The best shape of cluster for the Kondo lattice model on the tetragonal lattice of chains at n = 1/3

Spin-½ electrons move on an infinite three-dimensional lattice. Each site i also has a localized spin ½, labelled i′. The bond vectors, in the lattice basis, are of two types:
  α (chains): (1,0,0), with t = 1
  β (between chains): (0,1,0), (0,0,1), with t = 0.7
Each site has six bonds.

  H = −Σ_bonds t T_ij + Σ_sites J_K S_i·S_i′,

with T_ij = Σ_σ (c†_iσ c_jσ + h.c.), n_i = n_i↑ + n_i↓ and S_i the spin at i. Here J_K = 1.5. There are n = 1/3 electrons per site, and e is the ground-state energy per site.

Which of these clusters of four sites gives the highest lower bound on e? Sites are named by position, so 100 is the site at (1,0,0).
  (a) 000 001 010 101
  (b) 010 011 100 110
  (c) 000 001 010 100
  (d) 000 001 100 200
  (e) 010 100 110 200
  (f) 010 100 110 210
  (g) 000 001 100 101

Bounds are rounded outwards (lower ones down, upper ones up), and a tiny safety margin can shift even round values. Gaps come from the printed numbers.

Averaging a ground state over the lattice's symmetries keeps its energy and gives equivalent terms equal means. So if a cluster operator h has the same total coefficient, for each type of term, as one cell of H − μ Σ n_i, then e − (1/3)μ = ⟨h⟩, which is at least the lowest level λ of h over all sectors of particle number and Sᶻ. Each bound has its own best μ, and a cluster's means refer to a mixture of the lowest states of h with the right density. A cell has one α bond and two β bonds, so with the sites numbered as listed, equal weights are:
cluster | bonds | shape | weight of a bond (α, β) | of a site
(a) | α 24, β 12 13 | path | 1, 1 | 1/4
(b) | α 14, β 12 34 | path | 1, 1 | 1/4
(c) | α 14, β 12 13 | star | 1, 1 | 1/4
(d) | α 13 34, β 12 | path | 1/2, 2 | 1/4
(e) | α 13 24, β 23 | path | 1/2, 2 | 1/4
(f) | α 13 34, β 23 | star | 1/2, 2 | 1/4
(g) | α 13 24, β 12 34 | 4-ring | 1/2, 1 | 1/4

Upper bounds come from trial states. Uncorrelated sites, filled at random so as to minimize just the on-site terms, have energy −0.375. A Fermi sea among frozen local spins (hardly any net spin) gives e ≤ −1.0155. Separate rods holding 1/2 of the bonds, in matrix-product states of bond dimension 50, give e ≤ −0.8959. A gap is the distance from a lower bound to −1.0155, relative to the energy −0.375 + 1.0155 = 0.6405 gained over the uncorrelated sites.

Each bound is at its best μ. N lists the particle numbers in one optimal mixture, with uncertified probabilities.
cluster | equal weights | optimized weights | gap | N | seconds
(a) | −1.8679 | −1.7439 | 114% | 1 (0.67), 2 (0.33) | 0.4
(b) | −1.9442 | −1.7409 | 113% | 1 (0.67), 2 (0.33) | 0.3
(c) | −2.0035 | −1.7307 | 112% | 1 (0.67), 2 (0.33) | 0.3
(d) | −2.1289 | −1.7559 | 116% | 1 (0.67), 2 (0.33) | 0.4
(e) | −2.2113 | −1.7429 | 114% | 1 (0.67), 2 (0.33) | 0.2
(f) | −2.2217 | −1.7386 | 113% | 1 (0.67), 2 (0.33) | 0.3
(g) | −1.7278 | −1.7278 | 111% | 1 (0.67), 2 (0.33) | 0.2

Cluster (g) is best either way. Here a cluster with more bonds always gives the better optimized bound. Reweighting helps (f) most, by 0.4831.

The weights of (d), at μ = −4.55, round to
  h = −0.68 T_13 − 0.32 T_34 − 1.4 T_12 + 0.48 S_1·S_1′ + 0.39 S_2·S_2′ + 0.48 S_3·S_3′ + 0.15 S_4·S_4′ + 2.03 n_1 + 1.37 n_2 + 0.94 n_3 + 0.21 n_4.
With 0, 1, 2, … electrons the lowest levels are about 0.00, −0.238, −0.241, −0.08, 0.28, 1.15, 2.54, 5.59, 9.10. The proved minimum gives e ≥ −0.2409 − 4.55 × 1/3 ≥ −1.7576. A separate certificate, not shown, has less rounded coefficients, and its own minimum over all particle numbers gives −1.7559.

The weights of (c), at μ = −4.36, round to
  h = −T_14 − 1.4(T_12 + T_13)/2 + 0.54 S_1·S_1′ + 0.63(S_2·S_2′ + S_3·S_3′)/2 + 0.33 S_4·S_4′ + 2.31 n_1 + 1.16(n_2 + n_3)/2 + 0.89 n_4.
The levels are about 0.00, −0.277, −0.277, 0.10, 0.70, 1.49, 2.43, 5.27, 8.72. The proved minimum gives e ≥ −0.2773 − 4.36 × 1/3 ≥ −1.7307.

For (g) the weights, at μ = −4.39, round to
  h = −(T_13 + T_24)/2 − 1.4(T_12 + T_34)/2 + 1.5(S_1·S_1′ + S_2·S_2′ + S_3·S_3′ + S_4·S_4′)/4 + 4.39(n_1 + n_2 + n_3 + n_4)/4.
The levels are about 0.00, −0.264, −0.264, 0.51, 1.41, 2.70, 4.13, 6.32, 8.78. The proved minimum gives e ≥ −0.2645 − 4.39 × 1/3 ≥ −1.7279. Keeping more decimals of the minimum gives −1.7278.

The gap 0.7123 of (g) splits among the terms of H by the difference of their uncertified means:
term | coefficient per site | mean in the bound | in the best trial state | part of the gap
T_ij on α bonds | −1 | 0.6428 | 0.4973 | 0.1455
T_ij on β bonds | −1.4 | 0.6573 | 0.3396 | 0.4448
S_i·S_i′ | 1.5 | −0.1098 | −0.0285 | 0.1220

Two shapes can share H, each adding its own λ. Pairing (g) with (c) gives −1.7275, and pairing it with (a), (b), (d), (e) or (f) gains nothing at this precision.

Result: −1.7275 ≤ e ≤ −1.0155, a gap of 111%. The lower bound comes from pairing (g) with (c), by a separate certificate that is not shown.

With J_K set to zero, the optimized bounds become (a) −1.6001, (b) −1.6001, (c) −1.6001, (d) −1.6001, (e) −1.6001, (f) −1.6001 and (g) −1.6001, so now (a), (b), (c), (d), (e), (f) and (g) tie for best.